The best shape of cluster for the extended Hubbard model on the square lattice of coupled ladders at n = 1/3

Spin-½ electrons move on an infinite two-dimensional lattice with sites A and B in each cell. Each cell's bonds, with the far end's cell offset in brackets, are of three types:
  α (in ladders): A–B, with t = 1, V = 1
  β (in ladders): A–A(0,1), B–B(0,1), with t = 1, V = 1
  γ (between ladders): B–A(1,0), with t = 0.8, V = 0.8
Each site has four bonds.

  H = Σ_bonds [−t T_ij + V n_i n_j] + Σ_sites U d_i,

with T_ij = Σ_σ (c†_iσ c_jσ + h.c.), n_i = n_i↑ + n_i↓ and d_i = n_i↑ n_i↓. Here U = 10. There are n = 1/3 electrons per site, or 2/3 per cell, and e is the ground-state energy per site.

Which of these clusters of four sites gives the highest lower bound on e? Sites are named by position, so B10 is site B of cell (1,0).
  (a) A00 B00 A01 A10
  (b) A01 B01 A10 A11
  (c) A00 B00 B01 A11
  (d) A00 B00 B01 A10

Bounds are rounded outwards (lower ones down, upper ones up). Gaps come from the printed numbers.

Averaging a ground state over the lattice's symmetries keeps its energy and gives equivalent terms equal means. All sites are equivalent. So if a cluster operator h has the same total coefficient, for each type of term, as one cell of H − μ Σ n_i, then 2e − (2/3)μ = ⟨h⟩, which is at least the lowest level λ of h over all sectors of particle number and Sᶻ. Each bound has its own best μ, and a cluster's means refer to a mixture of the lowest states of h with the right density. A cell has one α bond, two β bonds and one γ bond, so with the sites numbered as listed, equal weights are:
cluster | bonds | shape | weight of a bond (α, β, γ) | of a site
(a) | α 12, β 13, γ 24 | path | 1, 2, 1 | 1/2
(b) | α 12, β 34, γ 24 | path | 1, 2, 1 | 1/2
(c) | α 12, β 23, γ 34 | path | 1, 2, 1 | 1/2
(d) | α 12, β 23, γ 24 | star | 1, 2, 1 | 1/2

Upper bounds come from trial states. Uncorrelated sites, filled at random so as to minimize just the on-site terms, have energy 19/90. A Hartree–Fock state in a tripled cell (local spins up to 0.26, hardly any net spin, densities that differ by up to 0.34 on equivalent sites) gives e ≤ −0.5862. Separate strips holding 7/8 of the bonds, in matrix-product states of bond dimension 120, give e ≤ −0.6685. A gap is the distance from a lower bound to −0.6685, relative to the energy 19/90 + 0.6685 ≈ 0.8796 gained over the uncorrelated sites.

Each bound is at its best μ. N lists the particle numbers in one optimal mixture, with uncertified probabilities.
cluster | equal weights | optimized weights | gap | N | seconds
(a) | −1.2528 | −1.1444 | 54% | 1 (0.67), 2 (0.33) | <0.1
(b) | −1.2432 | −1.1536 | 55% | 1 (0.67), 2 (0.33) | <0.1
(c) | −1.2549 | −1.1261 | 52% | 1 (0.67), 2 (0.33) | <0.1
(d) | −1.2616 | −1.1087 | 50% | 1 (0.67), 2 (0.33) | <0.1

Cluster (d) is best after optimization, while with equal weights (b) is best. Reweighting helps (d) most, by 0.1529.

The weights of (b), at μ = −2.33, round to
  h = −T_12 − 2 T_34 − 0.8 T_24 + 2.51 d_1 + 8.5 d_2 + 1.61 d_3 + 7.38 d_4 + n_1 n_2 + 2 n_3 n_4 + 0.8 n_2 n_4 + 0.51 n_1 + 0.81 n_2 + 1.46 n_3 + 1.88 n_4.
With 0, 1, 2, … electrons the lowest levels are about 0.00, −0.754, −0.753, 0.90, 3.11, 8.17, 16.47, 28.94, 44.52. The proved minimum gives e ≥ [−0.7543 − 2.33 × 2/3]/2 ≥ −1.1539. A separate certificate, not shown, has less rounded coefficients, and its own minimum over all particle numbers gives −1.1536.

The weights of (c), at μ = −1.86, round to
  h = −T_12 − 2 T_23 − 0.8 T_34 + 2.97 d_1 + 6.77 d_2 + 7.15 d_3 + 3.11 d_4 + n_1 n_2 + 2 n_2 n_3 + 0.8 n_3 n_4 + 0.27 n_1 + 1.78 n_2 + 1.53 n_3 + 0.14 n_4.
The levels are about 0.00, −1.013, −1.011, 0.11, 3.02, 7.46, 13.37, 26.15, 42.64. The proved minimum gives e ≥ [−1.0126 − 1.86 × 2/3]/2 = −1.1263. A separate certificate with less rounded coefficients gives −1.1261.

For (d), at μ = −1.68, h is the sum over rows of the coefficient times the average of the operators.
operators | equal share | mean at equal shares (uncertified) | optimized coefficient, rounded
d_i, total 20:
  d_1 | 1/4 | 0.002 | 3.5
  d_2 | 1/4 | 0.03 | 10.15
  d_3 | 1/4 | 0.01 | 2.84
  d_4 | 1/4 | 0.001 | 3.51
n_i, total 3.36:
  n_1 | 1/4 | 0.20 | 0.14
  n_2 | 1/4 | 0.55 | 2.15
  n_3 | 1/4 | 0.42 | 1.03
  n_4 | 1/4 | 0.16 | 0.04
The terms that leave no choice add −T_12 − 2 T_23 − 0.8 T_24 + n_1 n_2 + 2 n_2 n_3 + 0.8 n_2 n_4.
The levels are about 0.00, −1.099, −1.095, −0.32, 2.46, 6.30, 10.26, 21.59, 41.92. The proved minimum gives e ≥ [−1.0987 − 1.68 × 2/3]/2 ≥ −1.1094. A separate certificate with less rounded coefficients gives −1.1087. Equal weights let ⟨n_2⟩ exceed ⟨n_4⟩ by 0.39, and the optimum brings both to about 0.33.

The gap 0.4402 of (d) splits among the terms of H by the difference of their uncertified means:
term | coefficient per site | mean in the bound | in the best trial state | part of the gap
T_ij on α bonds | −0.5 | 0.61585 | 0.57010 | 0.0229
T_ij on β bonds | −1 | 0.66105 | 0.48477 | 0.1763
T_ij on γ bonds | −0.4 | 0.56766 | 0.16358 | 0.1616
d_i | 10 | 0.00320 | 0.00365 | 0.0045
n_i n_j on α bonds | 0.5 | 0.03803 | 0.05492 | 0.0084
n_i n_j on β bonds | 1 | 0.01440 | 0.06393 | 0.0495
n_i n_j on γ bonds | 0.4 | 0.05488 | 0.09707 | 0.0169
These approximate parts add up to 0.4401.

Two shapes can share H, each adding its own λ. Pairing (d) with (a), (b) or (c) gains nothing at this precision.

Result: −1.1087 ≤ e ≤ −0.6685, a gap of 50%. The lower bound comes from the separate certificate for cluster (d). The best mean-field energy found, −0.5862, is too high by 0.0823 to 0.5225.

With U and V tripled, the optimized bounds become (a) −1.0910, (b) −1.1043, (c) −1.0613 and (d) −1.0024, so the lead is unchanged.